The two lowest ¹Pᵉ levels of He, with all forces screened at κ = 0.04

Two electrons move in continuous space around a fixed nucleus of charge 2. In atomic units,
H = p₁²/2 + p₂²/2 − 2exp(−0.04r₁)/r₁ − 2exp(−0.04r₂)/r₂ + exp(−0.04r₁₂)/r₁₂.
The ¹Pᵉ sector has L = 1, even parity and symmetry in the positions of 1 and 2. It has no s orbitals, so its continuum starts at E∞, the screened 2p energy of He⁺. Enclose its lowest levels E₁ ≤ E₂, relative to the binding energies Bₖ = E∞ − Eₖ, taking the bound on E₃ from a homotopy.

Bounds and the final ranges are rounded outwards (lower ends down, upper ends up), but Ritz values along the path to the nearest. Gaps, shortfalls and margins come from the printed numbers, unless stated otherwise.

The start. Dropping exp(−0.04r₁₂)/r₁₂ leaves H(0), two electrons in −2exp(−0.04r)/r. Counting nodes in interval arithmetic gives −0.4238535928 ≤ E∞ ≤ −0.4238535926. Every other orbital with l ≥ 1 lies above −0.16, and twice that exceeds E∞, so below E∞ one electron stays in 2p. Screening raises a level by between 0 and 0.08:
orbital | Coulomb | screened ≥ | Coulomb + 0.08
3p | −0.222222 | −0.151411 | −0.142222
4p | −0.125000 | −0.060936 | −0.045000
5p | −0.080000 | −0.023644 | 0
6p | −0.055556 | −0.007466 | 0.024444
7p | −0.040816 | −0.001201 | 0.039184
Adding E∞, the lowest ¹Pᵉ levels of H(0) are at least −0.57527 (2p3p), −0.48479 (2p4p), −0.44750 (2p5p), −0.43132 (2p6p) and −0.42506 (2p7p).

The homotopy. H(t) = H(0) + t exp(−0.04r₁₂)/r₁₂ increases with t, so a lower bound on a level holds for all later t. Each step picks a t at which level j is still under the known bound ρ on level j + 1, and bounds level j by Temple's inequality, Eⱼ ≥ ⟨H⟩ − σ²/(ρ − ⟨H⟩), for a function of 81 terms with variance σ². It starts from H(0)'s level 5, and rounds each bound down:
t | known | ⟨H(t)⟩ | σ² | new
0.56 | E₅ ≥ −0.42506 | −0.425155 | 1.23e-8 | E₄ ≥ −0.42529
1 | E₄ ≥ −0.42529 | −0.425686 | 1.43e-8 | E₃ ≥ −0.42573
So the index falls from 5 to 3, and that level's Ritz value at t = 1 is −0.42569.

The lowest Ritz values along the path, in the homotopy's space of 81 terms, with – for those above E∞:
t | E₁ | E₂ | E₃ | E₄
0 | −0.57526 | −0.48479 | −0.44750 | −0.43132
0.25 | −0.54521 | −0.46933 | −0.43982 | −0.42794
0.5 | −0.51758 | −0.45592 | −0.43361 | −0.42557
0.75 | −0.49248 | −0.44461 | −0.42889 | −0.42421
1 | −0.47011 | −0.43551 | −0.42569 | –

Temple and Lehmann. Take the bound on E₃ as ρ = −0.42573. No level lies between E₂ and ρ, so (H − E₂)(H + 0.42573) ≥ 0. Any ψ with ⟨H⟩ < −0.42573 and variance σ² then gives E₂ ≥ ⟨H⟩ − σ²/(−0.42573 − ⟨H⟩). Temple's bound uses the second Rayleigh–Ritz function, and Lehmann's the function that maximizes the right-hand side, among
ψ = AP(Ω) exp(−r₁ − 0.33r₂) + AP(Ω − 2) exp(−1.5r₁ − 1.5r₂) + (1 ↔ 2),
where wⱼ = xⱼ + iyⱼ, A = w₁z₂ − z₁w₂, and each P(n) is any polynomial of degree n in r₁, r₂, r₁₂ (absent for n < 0). The table gives the Ritz upper bound, that function's variance, the two lower bounds, and the gap from Lehmann to Ritz.
Ω | terms | Ritz | σ² | Temple | Lehmann | gap/B₂ | seconds
1 | 4 | −0.407 | 0.00771 | – | – | – | 0.1
2 | 10 | −0.4341 | 1.36e-4 | −0.451 | −0.4404 | 0.54 | 0.2
3 | 21 | −0.435254 | 5.854e-5 | −0.4415 | −0.43603 | 0.067 | 0.5
4 | 38 | −0.435478 | 1.25e-5 | −0.4368 | −0.435549 | 0.0061 | 0.9
5 | 63 | −0.4355074 | 1.79e-6 | −0.43570 | −0.4355158 | 7.2e-4 | 2
6 | 97 | −0.4355107 | 3.44e-7 | −0.435546 | −0.4355120 | 1.1e-4 | 4
7 | 142 | −0.435511148 | 3.27e-8 | −0.4355145 | −0.435511246 | 8.4e-6 | 7
8 | 199 | −0.435511185 | 4.844e-9 | −0.43551169 | −0.435511198 | 1.1e-6 | 10
Up to Ω = 1 the Ritz value exceeds −0.42573, so no lower bound is given. At Ω = 2, by the unrounded values, Lehmann gives up about 2.5e-4 in ⟨H⟩ to cut σ² from 1.36e-4 to 5.29e-5. Interval arithmetic certifies −0.435511198 ≤ E₂ ≤ −0.435511185, and the upper bound gives the scale B₂ ≈ 0.01166.

A certificate of 9 terms:
ψ = (r₂ + 0.88r₁ + 0.6r₁₂ − 0.27r₁r₂ − 0.058r₂r₁₂ + 0.071r₁r₁₂ + 0.015r₁r₂² − 0.00073r₂⁴ − 0.00038r₁r₂²r₁₂) A exp(−r₁ − 0.33r₂) + (1 ↔ 2)
has ⟨H⟩ ≈ −0.43526 and σ² ≈ 1.47e-5. Subtracting 1.47e-5/0.00953 gives E₂ ≥ −0.4369, which is 0.12 B₂ short of the upper bound. Refitting without each term in turn, with unrounded coefficients, multiplies the shortfall by 13, 1.7, 3.4, 1.7, 2.7, 1.7, 1.5, 27, 1.4.

Where the slack in E₂ is. By quadrature, each range of the larger distance holds these shares of the Ritz function's probability and variance:
max(r₁, r₂) | probability at Ω = 6 | σ² at Ω = 2 | σ² at Ω = 6
below 1 | < 0.1% | 0.4% | 35.7%
1 to 5 | 1.8% | 48.4% | 40.8%
5 to 20 | 45.8% | 39.3% | 16.2%
20 to 50 | 52.4% | 11.9% | 6.5%
above 50 | < 0.1% | < 0.1% | 0.8%

Level 1. The lower bound on E₂, rounded down, now serves as ρ = −0.4356, with
ψ = AP(Ω) exp(−r₁ − 0.56r₂) + AP(Ω − 2) exp(−1.5r₁ − 1.5r₂) + (1 ↔ 2).
Ω | terms | Ritz | σ² | Temple | Lehmann | gap/B₁ | seconds
0 | 1 | −0.421 | 0.0176 | – | – | – | 0.06
1 | 4 | −0.466 | 0.00125 | −0.508 | −0.484 | 0.39 | 0.08
2 | 10 | −0.46971 | 1.61e-4 | −0.4745 | −0.47067 | 0.021 | 0.2
3 | 21 | −0.470079 | 2.56e-5 | −0.47083 | −0.470144 | 0.0014 | 0.5
4 | 38 | −0.4701121 | 2.00e-6 | −0.470171 | −0.4701158 | 8.0e-5 | 0.8
6 | 97 | −0.470114263 | 1.02e-8 | −0.47011456 | −0.470114285 | 4.8e-7 | 3
Up to Ω = 0 the Ritz value exceeds −0.4356, so no lower bound is given. At Ω = 2, by the unrounded values, Lehmann gives up about 5.1e-4 in ⟨H⟩ to cut σ² from 1.61e-4 to 4.94e-5. So −0.470114285 ≤ E₁ ≤ −0.470114263, and the upper bound gives the scale B₁ ≈ 0.04626.

A certificate of 8 terms:
ψ = (1 + 0.359r₁ + 0.0923r₂² − 0.113r₁r₂ + 0.0518r₂r₁₂ + 0.0849r₁r₁₂ − 0.00107r₂r₁₂² + 0.000585r₂⁴) A exp(−r₁ − 0.56r₂) + (1 ↔ 2)
has ⟨H⟩ ≈ −0.469980 and σ² ≈ 1.03e-5. Subtracting 1.03e-5/0.03438 gives E₁ ≥ −0.47028, which is 0.0036 B₁ short of the upper bound. Refitted without each term in turn, the shortfall grows by factors of 6.0, 3.5, 16, 7.5, 12, 8.2, 1.8, 6.2.

Uncertified moments of three trial functions for E₁, where a cusp is the mean logarithmic slope of ψ/A at contact:
function | Ritz, Ω = 2 | Lehmann, Ω = 2 | Ritz, Ω = 6
⟨r₁⟩ = ⟨r₂⟩ | 5.651 | 5.418 | 5.839
⟨r₁₂⟩ | 9.305 | 8.870 | 9.660
⟨1/r₁₂⟩ | 0.1197 | 0.1255 | 0.1169
cusp in r₁ (Kato's value: −1) | −0.9927 | −0.9976 | −1.000

What the starting level buys:
start at t = 0 | steps in t | E₃ ≥ | margin over E₂'s upper bound, in B₂
E₃ ≥ −0.4475 | none | −0.4475 | too low
E₄ ≥ −0.43132 | 0.6 | −0.43173 | 0.32
E₅ ≥ −0.42506 | 0.56, 1 | −0.42573 | 0.84

What follows. One unit of energy is about 27.211 eV, and the approximate values come from the lower ends. The last 2 columns show how far each lower bound falls short of the best upper one, divided by that level's scale.
k | Bₖ | ≈ Bₖ in eV | H(0) | Lehmann
1 | 0.046260670 to 0.046260693 | 1.26 | 2.3 | 4.8e-7
2 | 0.011657592 to 0.011657606 | 0.317 | 4.2 | 1.1e-6
The third ¹Pᵉ level is bound by at most 0.0019.